How low can the lattice energy of rigid-ion SrGeF₆ be, over all crystal structures?

Ions are modelled as classical hard spheres with central point charges: Sr²⁺ of radius 1.2 Å, Ge⁴⁺ of radius 0.5 Å and F⁻ of radius 1.35 Å. Two ions that don't overlap have the energy Z_i Z_j/r, with r in Å, so the unit is e²/(4πε₀ Å), about 14.4 eV. The radii only define a model, which needn't reproduce a real compound. Bound E₀, the infimum of the Ewald energy per formula unit over all periodic arrangements with the composition SrGeF₆, at any density and with any cell.

Bounds are rounded outwards (lower ones down, upper ones up), and the separate crystals' energies up. Gaps come from the printed bounds, as does the final percentage saved, which is rounded up.

Onsager spreads each charge over its ion's surface. By Newton's theorem no pair energy changes, and the total with the self-energies Z²/(2R) is a nonnegative field energy. So E₀ ≥ −(4/1.2 + 16/0.5 + 6/1.35)/2 ≈ −(3.3333 + 32 + 4.4444)/2 ≥ −19.9. Shells of like sign may overlap, since that only lowers their repulsion. So the cations' shells can grow by δ if the anions' shrink by δ. The best δ solves 4/(1.2 + δ)² + 16/(0.5 + δ)² = 6/(1.35 − δ)², and δ = 0.67 gives E₀ ≥ −(4/1.87 + 16/1.17 + 6/0.68)/2 ≈ −(2.139 + 13.6752 + 8.8235)/2 ≥ −12.32.

The contact distances are Sr–Sr 2.4, Sr–Ge 1.7, Sr–F 2.55, Ge–Ge 1, Ge–F 1.85, F–F 2.7, and the radius ratios are 0.89 and 0.37. Each structure type (or its antitype) below has its free parameters tuned within a range and is shrunk until ions touch. Only the nearest shells are listed.
type | F around Sr | F around Ge | touching, to 0.5% | volume (Å³) | E, at most
NaSbF₆ | 6 at 2.55, 24 at 4.85 | 6 at 1.91, 24 at 5.14 | Sr–F, F–F | 178 | −9.224
The first is Fm-3m with a = 8.921, Sr at (1/2, 1/2, 1/2), Ge at (0, 0, 0), F at (0.214, 0, 0). Separate crystals, SrF₂ (fluorite type, −1.97599) + GeF₄ (SnF₄ type, −7.26704), give −9.243, which is lower.
The NaSbF₆ type lies 3.096 above the better smearing bound. No shells overlap in it, so all of that is field energy.

More generally, replace each pair energy by a smooth h_ij(r) that is no larger beyond contact. If the matrix of Fourier transforms ĥ_ij(k) is positive semidefinite, the sum of h over all pairs and self-pairs is a sum of squares over k, so E₀ ≥ −[h_SrSr(0) + h_GeGe(0) + 6h_FF(0)]/2. A semidefinite program takes h_ij as a Gaussian-smoothed pair energy plus a polynomial in r² times a Gaussian, and interval arithmetic verifies it. Its dual is the relaxed optimum, a set of neighbour shells (uncertified, and counted only above 0.02 neighbours) that no crystal need have. Gaps are relative to the best lattice energy found.
method | F touching Sr | F touching Ge | h_SrSr(0), h_GeGe(0), h_FF(0) | lower bound | gap | seconds (per Gaussian width)
ionic radii | – | – | 3.333, 32.000, 0.741 | −19.9 | 115% | –
shifted radii | – | – | 2.139, 13.675, 1.471 | −12.32 | 33% | –
degree 3 | 0 | 9.69 | 1.908, 9.806, 1.469 | −10.27 | 11% | 0.3
degree 7 | 4.03 | 8.25 | 1.7231, 9.7723, 1.4137 | −9.989 | 8.1% | 0.6
degree 15 | 3.94 | 8.19 | 1.7112, 9.7709, 1.4081 | −9.966 | 7.8% | 1.7
degree 23 | 3.94 | 8.18 | 1.711, 9.770, 1.408 | −9.965 | 7.8% | 2.8
So −9.965 ≤ E₀ ≤ −9.243.

nearest shells | relaxed optimum | NaSbF₆ type
Sr around Sr | 2.9 at 6.14, 8.61×10⁴ at 10.17 | 12 at 6.31, 6 at 8.92
Ge around Sr | 3.05 at 4.37, 1.85 at 5.39 | 6 at 4.46, 8 at 7.73
F around Sr | 3.94 at 2.55, 12.8 at 4.57 | 6 at 2.55, 24 at 4.85
Ge around Ge | 6.22 at 3.68, 8.11 at 4.62 | 12 at 6.31, 6 at 8.92
F around Ge | 8.18 at 1.85, 34.3 at 3.87 | 6 at 1.91, 24 at 5.14
F around F | 11.9 at 2.70, 14.7 at 4.14 | 4 at 2.70, 4 at 3.61
Without the hard cores between like charges, the bound falls to −11.10, and the optimum has F–F pairs at 1.83.

So forming SrGeF₆ from the separate crystals above can save at most 7.9% of their lattice energy.